Spectral gap of a quantum graph with eleven vertices and 19 wires

The wires are AB, AC, AG, BH, DE, EJ, FG, GJ of length 1; AH, BG, CD, CF, DF, EI, EK, FH, HI, IK, JK of length 2. The Hamiltonian is −d²/dx², with ψ continuous and outgoing slopes that add up to zero at each vertex, so λ₁ = 0. Bound the gap λ₂. Then enclose the next levels.

Bounds are rounded outwards (lower ones down, upper ones up). Percentages and ratios come from the printed bounds.

No single cut disconnects the graph, so rearrangement compares it with a ring of the same length 30: λ₂ ≥ π²/225 ≥ 0.0438.

From above, take ψ linear on each wire, with A = −4, B = −4, C = −4, D = 0, E = 4, F = −3, G = −2, H = −3, I = 5, J = 3, K = 7.

wire | ℓ | ∫ψ′² | ∫ψ | ∫ψ²
AB | 1 | 0 | −4 | 16
AC | 1 | 0 | −4 | 16
AG | 1 | 4 | −3 | 28/3
AH | 2 | 1/2 | −7 | 74/3
BG | 2 | 2 | −6 | 56/3
BH | 1 | 1 | −7/2 | 37/3
CD | 2 | 8 | −4 | 32/3
CF | 2 | 1/2 | −7 | 74/3
DE | 1 | 16 | 2 | 16/3
DF | 2 | 9/2 | −3 | 6
EI | 2 | 1/2 | 9 | 122/3
EJ | 1 | 1 | 7/2 | 37/3
EK | 2 | 9/2 | 11 | 62
FG | 1 | 1 | −5/2 | 19/3
FH | 2 | 0 | −6 | 18
GJ | 1 | 25 | 1/2 | 7/3
HI | 2 | 32 | 2 | 38/3
IK | 2 | 2 | 12 | 218/3
JK | 2 | 8 | 10 | 158/3
all | 30 | 221/2 | 0 | 1270/3

Its mean is zero, so λ₂ ≤ (221/2)/(1270/3) = 663/2540 ≤ 0.2611.

On all such functions, ∫ψ′² − 0.24∫ψ² has the diagonal (3.1, 2.18, 1.6, 1.6, 2.52, 1.94, 3.1, 1.94, 1.02, 2.18, 1.02) and the off-diagonals −1.04 for ℓ = 1 and −0.58 for ℓ = 2. Of its pivots 3.10, 1.83, 1.18, 1.32, 1.70, 0.814, −0.972, 8.62, 0.978, 1.91, 0.163, one is negative, so these functions' gap exceeds 0.24. The rest of a general ψ vanishes at the vertices, adds its energy without a cross term, and costs at least π²/4. By Cauchy–Schwarz, 1/λ₂ ≤ 1/0.24 + 4/π², so λ₂ ≥ 0.2187. Dividing the wires into equal elements, the same two arguments give:

length | nodes | lower | upper | width/upper | time
1 | 22 | 0.2411 | 0.2472 | 2.5% | 1 ms
1/2 | 52 | 0.2419 | 0.2435 | 0.66% | 3 ms
1/4 | 112 | 0.24218 | 0.24256 | 0.16% | 8 ms
1/8 | 232 | 0.242233 | 0.242327 | 0.039% | 30 ms

On a wire of length ℓ, a solution of energy k² is fixed by its end values, which allows an exact count. The number of levels below k² is Σ⌊kℓ/π⌋ plus the number of negative Gaussian pivots of the vertex matrix with diagonal Σ cot kℓ and off-diagonals −1/sin kℓ.

Here every kℓ is below π, so only the pivots count.

k | pivots, A to K | count
0.49218 | 6.26, 3.68, 2.34, 2.58, 3.32, 1.29, −4.44, 11.4, 1.85, 3.73, 0.00018 | 1
0.49219 | 6.26, 3.68, 2.34, 2.58, 3.32, 1.29, −4.45, 11.3, 1.85, 3.73, −1.1×10⁻⁵ | 2

The count alone gives 0.2422411 ≤ λ₂ ≤ 0.2422510, and its lower bound is 5.5 times the first one.

The same count encloses the next levels, here beside Friedlander's lower bound (nπ/60)² and the levels ((n − 1)π/30)² of an interval, which are no bound in general.

n | Friedlander | interval | lower | upper
3 | 0.0246 | 0.0439 | 0.4581 | 0.4582
4 | 0.0438 | 0.0987 | 0.6841 | 0.6842
5 | 0.0685 | 0.175 | 0.9784 | 0.9785
6 | 0.0986 | 0.274 | 1.029 | 1.030
7 | 0.134 | 0.395 | 1.218 | 1.220
8 | 0.175 | 0.537 | 1.470 | 1.471
9 | 0.222 | 0.702 | 1.643 | 1.644
10 | 0.274 | 0.888 | 1.909 | 1.911
11 | 0.331 | 1.10 | 2.467 | 2.468
12 | 0.394 | 1.33 | 2.467 | 2.468